Bounds on ground-state correlations in the Hubbard model on a chain with four-rings and three sites per cell at n = 1

Spin-½ electrons move on an infinite one-dimensional lattice with sites A, B and C in each cell. Each cell's bonds, with the far end's cell offset in brackets, are of four types:
  α: A–C
  β: B–C
  γ: A–B(1), B–A(1)
  δ: B–B(1)
Coordination numbers are 3 for A, 5 for B, and 2 for C.

  H = −Σ_bonds t T_ij + Σ_sites (U/2) q_i²,

with T_ij = Σ_σ (c†_iσ c_jσ + h.c.) and q_i = n_i − 1. Here t = 1 and U = 4. There is n = 1 electron per site, and e is the ground-state energy per site. What can be proved about ⟨q(A0)²⟩ and ⟨T(A0,B1)⟩ and about other local means, in any ground state averaged over the translations and point symmetries of H? Sites are named by position, so B1 is site B of cell 1.

Bounds and proved ranges are rounded outwards (lower ends down, upper ends up). Percentages and ratios come from the printed numbers.

Averaging also over spin rotations and the particle–hole symmetry changes none of the means bounded here. The state's expectation values (moments) have the given density, and obey four more kinds of constraint. Minimizing and maximizing a mean over all symmetric moments that do so is a semidefinite program, whose dual certifies the range.

Positivity: ⟨O†O⟩ ≥ 0 for every O on one bond, and for all linear combinations of the following. Operators are taken from windows: those of radius 0 to 3, counted in bonds, around the sites A0 B0 C0 B1 hold 4, 10, 16 and 22 sites. The largest supplies c_i; b_i. That of radius 0 supplies S_i; {n_i, n_i²}; c_i c_i; c†_i c_j; c_i c_j; q_i c_j; S_i c_j; c†_i c_j c_j; S_i S_j. Here a pair i, j is a bond; b_iσ = (2n_i,−σ − 1)c_iσ; S is the spin. Adjoints and all spin components are included. Positivity is also imposed for all O on the sites A0 B0 C0 B1. These involve 815 moments and give e ≥ −0.8159.

Energy: a ground state lies below every trial state. Uncorrelated sites, filled at random so as to minimize just the on-site terms, have energy 0. A Hartree–Fock state in a doubled cell (local spins up to 0.41, hardly any net spin) gives e ≤ −0.6617. Matrix-product states of bond dimension 16, 40 and 100 give e ≤ −0.7085, −0.7253 and −0.7300. So the moments' energy is held below −0.7300.

Stationarity: ⟨[H, O]⟩ = 0 for every number-conserving O. A search among O of low degree gave 37 independent equations with no new moments, raising the bound to −0.8077. Of six simple examples, the three most violated without stationarity follow. We write P_ij = c†_i↑ c†_i↓ c_j↓ c_j↑ + h.c., X_ij = Σ_σ (c†_iσ c_jσ + h.c.)(n_i,−σ − ½), Y_ij = Σ_σ (c†_iσ c_jσ + h.c.)(n_i,−σ − n_j,−σ)², S_ij = ½ c†_i σ c_j + h.c. (σ being the Pauli matrices) and R_kij = c†_k↑ c†_k↓ (c_i↓ c_j↑ + c_j↓ c_i↑) + h.c.
O = Σ_σ (n_i,−σ − ½) c†_iσ c_jσ − h.c., with i = A1, j = B2, gives after merging equivalent terms
  −1 + 2⟨q(A1)²⟩ + ⟨X(A1,B1)⟩ − ⟨q(A1) q(B2)⟩ + 4⟨S(A1)·S(B2)⟩ + 2⟨P(A1,B2)⟩ + 2⟨Y(A1,B2)⟩ + ⟨X(A1,C2)⟩ + ⟨X(A1,A3)⟩ + ⟨X(A1,B3)⟩ − 0.5⟨q(A1) T(C1,B2)⟩ + 2⟨S(A1)·S(C1,B2)⟩ + ⟨R(A1,C1,B2)⟩ − 0.5⟨q(A1) T(B0,B2)⟩ + 2⟨S(A1)·S(B0,B2)⟩ + ⟨R(A1,B0,B2)⟩ = 0.
Without stationarity, the moments found at the lowest and highest ⟨q(A0)²⟩ make it −1.15 and 0.87.
O = Σ_σ (n_i,−σ − ½) c†_iσ c_jσ − h.c., with i = A0, j = C0, gives after merging equivalent terms
  −1 + 2⟨q(A0)²⟩ + ⟨X(A0,B0)⟩ − ⟨q(A0) q(C0)⟩ + 4⟨S(A0)·S(C0)⟩ + 2⟨P(A0,C0)⟩ + 2⟨Y(A0,C0)⟩ − ⟨q(A0) T(C0,B1)⟩ + 4⟨S(A0)·S(C0,B1)⟩ + 2⟨R(A0,C0,B1)⟩ = 0.
From the best trial state's unrounded means these terms are about −1.00, 0.45, 0.08, 0.07, −1.13, 0.13, 1.40, 0.12, −0.37 and 0.25, which cancel to two decimals. Without stationarity, the moments found at the lowest and highest ⟨q(A0)²⟩ make it −1.04 and 0.98.
O = Σ_σ (n_i,−σ − ½) c†_iσ c_jσ − h.c., with i = C0, j = A0, gives after merging equivalent terms
  −1 + 2⟨q(C0)²⟩ − ⟨q(A0) q(C0)⟩ + 4⟨S(A0)·S(C0)⟩ + 2⟨P(A0,C0)⟩ + 2⟨Y(A0,C0)⟩ + 2⟨X(C0,B1)⟩ − 0.5⟨q(C0) T(A0,B0)⟩ + 2⟨S(C0)·S(A0,B0)⟩ + ⟨R(C0,A0,B0)⟩ = 0.
From the best trial state's unrounded means these terms are about −1.000, 0.359, 0.067, −1.129, 0.134, 1.399, 0.122, 0.072, −0.168 and 0.144, which cancel to three decimals. Without stationarity, the moments found at the lowest and highest ⟨q(A0)²⟩ make it −0.85 and 0.47.

Stability: the state is a ground state of H − μN for some chemical potential μ, so ⟨O†[H − μN, O]⟩ ≥ 0. This is imposed for linear combinations of one-site operators from the window of radius 0. Particle–hole symmetry allows μ = 0, so they may add or remove particles. For Hermitian O it is the sum rule ⟨[O, [H, O]]⟩ ≥ 0:
  O = q(A0) gives ⟨T(A0,C0)⟩ + 2⟨T(A0,B1)⟩ ≥ 0.

The table has the proved ranges as constraints are added, and then as some are weakened again.
constraints | ⟨q(A0)²⟩ | ⟨T(A0,B1)⟩ | seconds
single bonds and energy | 0.000 to 0.960 | −0.760 to 2.000 | 0.1
positivity and energy | 0.070 to 0.433 | 0.352 to 1.096 | 4
+ stationarity | 0.120 to 0.371 | 0.438 to 1.010 | 4
+ stability | 0.120 to 0.371 | 0.438 to 1.010 | 3
all four, with the mean-field ceiling −0.6617 | 0.082 to 0.449 | 0.269 to 1.091 | 3
no energy ceiling | 0.000 to 0.494 | −0.083 to 1.180 | 4
no energy ceiling and no stability | 0.000 to 1.000 | −1.198 to 1.198 | 3
For ⟨q(A0)²⟩, stationarity narrows the range by 31%. With no ceiling it is 2.0 times as wide, and there stability cuts 51% of the range. For ⟨T(A0,B1)⟩, stationarity narrows the range by 23%. With no ceiling it is 2.2 times as wide, and there stability cuts 47% of the range.

With all constraints, the proved ranges are these, beside uncertified values.
mean | bonds apart | proved range | best trial state | mean field
⟨q(A0)²⟩ | 0 | 0.120 to 0.371 | 0.223 | 0.225
⟨q(B0)²⟩ | 0 | 0.123 to 0.389 | 0.249 | 0.273
⟨q(C0)²⟩ | 0 | 0.085 to 0.315 | 0.180 | 0.161
⟨T(A0,B1)⟩ | 1 | 0.438 to 1.010 | 0.723 | 0.687
⟨T(B0,B1)⟩ | 1 | 0.018 to 0.786 | 0.362 | 0.474
⟨T(B0,C0)⟩ | 1 | 0.214 to 1.266 | 0.849 | 0.702
⟨T(A0,C0)⟩ | 1 | 0.278 to 1.237 | 0.836 | 0.754
⟨S(A0)·S(B1)⟩ | 1 | −0.433 to 0.028 | −0.198 | −0.169
⟨S(A0)·S(C0)⟩ | 1 | −0.557 to 0.101 | −0.282 | −0.206
⟨S(B0)·S(C0)⟩ | 1 | −0.494 to 0.118 | −0.285 | −0.185
⟨S(B0)·S(B1)⟩ | 1 | −0.475 to 0.164 | −0.116 | −0.135
⟨S(C0)·S(B1)⟩ | 2 | −0.310 to 0.190 | 0.108 | 0.140
⟨q(A0) q(B1)⟩ | 1 | −0.174 to 0.045 | −0.052 | −0.059
⟨q(A0) q(C0)⟩ | 1 | −0.146 to 0.023 | −0.067 | −0.071
⟨q(B0) q(C0)⟩ | 1 | −0.162 to 0.037 | −0.067 | −0.062
⟨q(B0) q(B1)⟩ | 1 | −0.206 to 0.163 | −0.016 | −0.028

The sign of the spin correlation is left open for ⟨S(A0)·S(B1)⟩, ⟨S(A0)·S(C0)⟩, ⟨S(B0)·S(C0)⟩, ⟨S(B0)·S(B1)⟩ and ⟨S(C0)·S(B1)⟩. The ranges exclude none of the mean-field values. The energy itself is known to 11% of the 0.7300 gained over the uncorrelated sites: −0.8077 ≤ e ≤ −0.7300.